Anticommutation bounds for the XYZ model on a tetrahedron with a dangling site on each vertex

With Pauli matrices X, Y, Z on 8 sites, H is the sum of
2XᵢXⱼ + 3YᵢYⱼ + 4ZᵢZⱼ on i–j = 1–2, 1–3, 1–4, 1–5, 2–3, 2–4, 2–6, 3–4, 3–7, 4–8
Bound its lowest eigenvalue E₀.

Bounds, including those on the stars' eigenvalues, are rounded outwards (lower ones down, upper ones up). Percentages come from the printed bounds.

The 30 terms alone give E₀ ≥ −10×2 − 10×3 − 10×4 = −90. If strings P anticommute in pairs, (Σ cP)² = Σ c². Split H into such groups, and add up their minima:
  2X₁X₂ + 4Z₁Z₃ + 3Y₁Y₅ ≥ −√29
  3Y₁Y₂ + 2X₁X₄ + 4Z₁Z₅ ≥ −√29
  4Z₁Z₂ + 2X₂X₄ + 3Y₂Y₆ ≥ −√29
  2X₁X₃ + 3Y₂Y₃ + 4Z₃Z₇ ≥ −√29
  3Y₁Y₃ + 4Z₂Z₃ + 2X₃X₇ ≥ −√29
  3Y₁Y₄ + 4Z₂Z₄ + 2X₄X₈ ≥ −√29
  4Z₁Z₄ + 2X₃X₄ + 3Y₄Y₈ ≥ −√29
  2X₁X₅ ≥ −2
  2X₂X₃ + 3Y₂Y₄ + 4Z₂Z₆ ≥ −√29
  2X₂X₆ ≥ −2
  3Y₃Y₄ + 4Z₄Z₈ ≥ −5
  4Z₃Z₄ + 3Y₃Y₇ ≥ −5
So E₀ ≥ −8×√29 − 2×2 − 2×5 ≥ −57.082.

Halving some terms between two groups does better:
  2X₁X₂ + 3Y₁Y₄ + 4Z₁Z₅ ≥ −√29
  3Y₁Y₂ + 2X₂X₄ + 4Z₂Z₆ ≥ −√29
  4Z₁Z₂ + 2X₂X₃ + 3Y₂Y₆ ≥ −√29
  X₁X₃ + 3Y₂Y₃ + 4Z₃Z₇ ≥ −√26
  X₁X₃ + 4Z₃Z₄ + 3Y₃Y₇ ≥ −√26
  1.5Y₁Y₃ + 2Z₁Z₄ + 2X₁X₅ ≥ −√10.25
  1.5Y₁Y₃ + 2Z₂Z₃ + 2X₃X₇ ≥ −√10.25
  4Z₁Z₃ + X₁X₄ + 3Y₁Y₅ ≥ −√26
  X₁X₄ + 3Y₃Y₄ + 4Z₄Z₈ ≥ −√26
  2Z₁Z₄ + 1.5Y₂Y₄ + 2X₄X₈ ≥ −√10.25
  2Z₂Z₃ + 1.5Y₂Y₄ + 2X₂X₆ ≥ −√10.25
  4Z₂Z₄ + 2X₃X₄ + 3Y₄Y₈ ≥ −√29
So E₀ ≥ −4×√29 − 4×√26 − 4×√10.25 ≥ −54.743.

Or split H into stars, each with half of each of one site's bonds. Their lowest eigenvalues are at least −9.863 for {1,2,3,4} and −4.5 for {5,6,7,8}, so E₀ ≥ −57.452.

From above, take a stabilizer state with X₁X₅ = Y₁Y₅ = X₂X₆ = Y₂Y₆ = X₃X₇ = Y₃Y₇ = X₄X₈ = Y₄Y₈ = −1. Then Z₁Z₅ = −X₁X₅·Y₁Y₅ = −1, Z₂Z₆ = −X₂X₆·Y₂Y₆ = −1, Z₃Z₇ = −X₃X₇·Y₃Y₇ = −1 and Z₄Z₈ = −X₄X₈·Y₄Y₈ = −1. The other 18 terms average 0, as each anticommutes with one of these (X₁X₂ with Y₁Y₅, Y₁Y₂ with X₁X₅, Z₁Z₂ with X₁X₅, X₁X₃ with Y₁Y₅, Y₁Y₃ with X₁X₅, Z₁Z₃ with X₁X₅, X₁X₄ with Y₁Y₅, Y₁Y₄ with X₁X₅, …). So E₀ ≤ −4×4 − 4×3 − 4×2 = −36.

Diagonalization certifies −41.21186 ≤ E₀ ≤ −41.21185. Relative to that upper bound, the groups are 33% off, the stars 39% and the stabilizer state 13%. A moment bound minimizes ⟨H⟩ requiring only ⟨O†O⟩ ≥ 0, for O in the span of 1 and:
  the 24 single Paulis (12 moments after symmetry): E₀ ≥ −54.001, 31% off
  the 30 terms, knowing only which anticommute (Lovász): E₀ ≥ −54.259, 32% off
  the terms, with their true products (30 moments): E₀ ≥ −41.457, 0.59% off
  + all strings on a site or bond (48 moments): E₀ ≥ −41.407, 0.47% off
  + products of touching terms (105 moments, 0.6 s): E₀ ≥ −41.2119, <0.001% off
  + products of any two terms (244 moments, 7 s): E₀ ≥ −41.2119, <0.001% off

Uncertified means of each type of term:
term | Lovász | last relaxation | a ground state
XX | −0.390 | −0.426 | −0.426
YY | −0.561 | −0.449 | −0.449
ZZ | −0.741 | −0.480 | −0.480